Eleven spin-½ electrons on Haldane's sphere at 2l = 11 with Coulomb repulsion, total spin 7/2

N = 11 spin-½ electrons share the 12 orbitals of one Landau level on a sphere, a finite shell with l = 11/2. That is one flux quantum above the value 2l = N − 1 of the ferromagnetic ν = 1 state. With n_m the number of pairs of angular momentum 2l − m (spin triplets for odd m, singlets otherwise), and Haldane's pseudopotentials V_m as coefficients,
H = 0.9602 n₀ + 0.4908 n₁ + 0.3766 n₂ + 0.3215 n₃ + 0.2885 n₄ + 0.2667 n₅ + 0.2515 n₆ + 0.2406 n₇ + 0.2328 n₈ + 0.2275 n₉ + 0.2241 n₁₀ + 0.2225 n₁₁.
These are the rounded values for 1/r (in units of e²/εℓ) in the n = 0 Landau level, with r the chord in magnetic lengths ℓ and radius √(11/2). There is no neutralizing background. Bound the lowest energy E with total spin S = 7/2.

Bounds are rounded outwards (lower ones down, upper ones up), and the certificate's constant down. Gaps come from the printed numbers.

The 12 numbers n_m ≥ 0 sum to 55, of which S(S + 1)/2 + 3N(N − 2)/8 = 45 are triplets. Spread evenly over the pair states they give 20.475, the mean energy of all 13,728 states with S = S_z = 7/2. The best S = 7/2 vector in 783 occupation states (80 ms) gives E ≤ 18.859. Gaps to the upper bound are given as shares of the 1.616 gained below that mean.

Minimizing ⟨H⟩ over mean n_m, under conditions that every state obeys, bounds E from below. The rank-k density multipole has the square G_k = 11 + 2 Σ R_k(m) n_m ≥ 0, where the 6j symbol in R_k(m) = 12(−1)^m{11/2 11/2 11−m; 11/2 11/2 k} makes it a polynomial in x = (11 − m)(12 − m)/71.5 − 1: R₁ = x, R₂ = (429 x² + 6 x − 143)/280. The spin density gives G′_k = 33 + 2 (Σ_triplet − 3 Σ_singlet) R_k n_m ≥ 0.
With G₁ alone, the minimum 16.876 has n₃ ≈ 36.31, n₄ = 10 and n₅ ≈ 8.69, where R₁ ≈ 0.007, −0.217, −0.413 and G₁ = 0.
With G₁ and G₂ alone, the minimum 18.238 has n₁ ≈ 7.10, n₂ = 10, n₃ ≈ 25.81 and n₁₁ ≈ 12.09, where R₂ ≈ −0.055, −0.403, −0.510, 1.000 and G₁ = G₂ = 0.
With G₁, …, G₃ alone, the minimum 18.667 has n₁ ≈ 12.57, n₂ = 10, n₃ ≈ 10.86, n₅ ≈ 1.96 and n₇ ≈ 19.61, where R₃ ≈ −0.429, −0.393, −0.049, 0.455, 0.176 and G₁ = G₂ = G₃ = 0.
With G₁, …, G₄ alone, the minimum 18.709 has n₁ ≈ 13.40, n₂ = 10, n₃ ≈ 5.89, n₅ ≈ 13.23, n₇ ≈ 9.29 and n₁₁ = 281/88, where R₄ ≈ −0.478, 0.055, 0.395, −0.087, −0.432, 1.000 and G₁ = G₂ = G₃ = G₄ = 0.
Each row gives the bound, and the multipole that its minimum violates most (relative to its constant term), both from unrounded n_m.
conditions | E ≥ | gap | worst multipole | time
G_k, k ≤ 1 | 16.876 | 123% | G₂ = −39 | <1 ms
G_k, k ≤ 2 | 18.238 | 38% | G₇ = −30 | 1 ms
G_k, k ≤ 3 | 18.667 | 12% | G₁₀ = −8.7 | 2 ms
G_k, k ≤ 4 | 18.709 | 9.3% | G₉ = −7.3 | 2 ms
G_k, k ≤ 5 | 18.709 | 9.3% | G₉ = −7.3 | 2 ms
G_k, k ≤ 6 | 18.709 | 9.3% | G₉ = −7.3 | 2 ms
G_k, k ≤ 8 | 18.709 | 9.3% | G₉ = −7.3 | 3 ms
G_k, k ≤ 10 | 18.710 | 9.2% | G′₅ = −4.1 | 4 ms
all G_k, G′_k | 18.712 | 9.1% | all ≥ 0 | 9 ms
Onsager's choice, subtracting the potential's own multipole expansion, gives 18.519 (gap 21%).

A rounded certificate for the full linear program subtracts
0.1298 G₁ + 0.0681 G₂ + 0.026 G₃ + 0.0061 G₄ + 0.0001 G₉ + 0.0004 G′₅ + 0.002 (triplets − 45)
from H, leaving the constant −2.45430 and pair energies ≥ 0.38470. So E ≥ 55·0.38470 − 2.45430 ≥ 18.704. The best trial state's excess of 0.155 over that sits, by unrounded values, in G₁ (37%), G₂ (20%), G₃ (16%), G₄ (6%), G′₅ (6%) and n₈ (4%), with the other 11% in smaller terms. The unrounded certificate, which isn't printed, proves the stronger 18.712.

For cubic O, O†O + OO† has no three-body part, so it constrains the n_m too. Its positivity for O = a†a†a† (T1: 28 blocks up to 4×4, 30 ms) gives 18.765 (gap 5.8%). Adding O = a†a†a (T2: 33 blocks up to 12×12, 90 ms) gives 18.782 (gap 4.8%). In all, 18.782 ≤ E ≤ 18.859, with the lower bound from the run with T2, whose own certificate isn't printed.

The mean n_m for m ≤ 9 at each optimum, and the structure factor from all the unrounded n_m (uncertified):
m | x | spread evenly | linear program | + T1, T2 | best trial
0 | 0.85 | 2.95 | 0 | 0.00 | 0.005
1 | 0.54 | 14.32 | 13.53 | 15.75 | 16.25
2 | 0.26 | 2.44 | 9.53 | 2.41 | 2.37
3 | 0.01 | 11.59 | 6.28 | 12.34 | 11.54
4 | −0.22 | 1.92 | 0 | 2.61 | 2.83
5 | −0.41 | 8.86 | 13.80 | 8.06 | 8.20
6 | −0.58 | 1.41 | 0 | 2.35 | 2.42
7 | −0.72 | 6.14 | 7.00 | 5.28 | 5.46
8 | −0.83 | 0.90 | 0 | 1.79 | 1.65
9 | −0.92 | 3.41 | 3.48 | 2.97 | 2.97
G_k/11 for k = 1, …, 11, linear program: 0, 0, 0, 0, 0.48, 1.50, 1.16, 0.49, 0, 0.05, 0.23.
+ T1, T2: 0.00, 0.02, 0.06, 0.27, 0.28, 0.27, 0.31, 0.39, 0.48, 0.57, 0.63.
Best trial: 0.04, 0.04, 0.09, 0.15, 0.22, 0.29, 0.37, 0.44, 0.50, 0.56, 0.60.

The same conditions, spin by spin:
S | E ≥ | E ≤
1/2 | 18.794 | 18.808
3/2 | 18.791 | 18.817
5/2 | 18.787 | 18.833
7/2 | 18.782 | 18.859
9/2 | 18.780 | 18.900
11/2 | 18.806 | 18.971
No spin is excluded for the ground state. A Zeeman term −B S_z forces S = 11/2 when B > 0.191.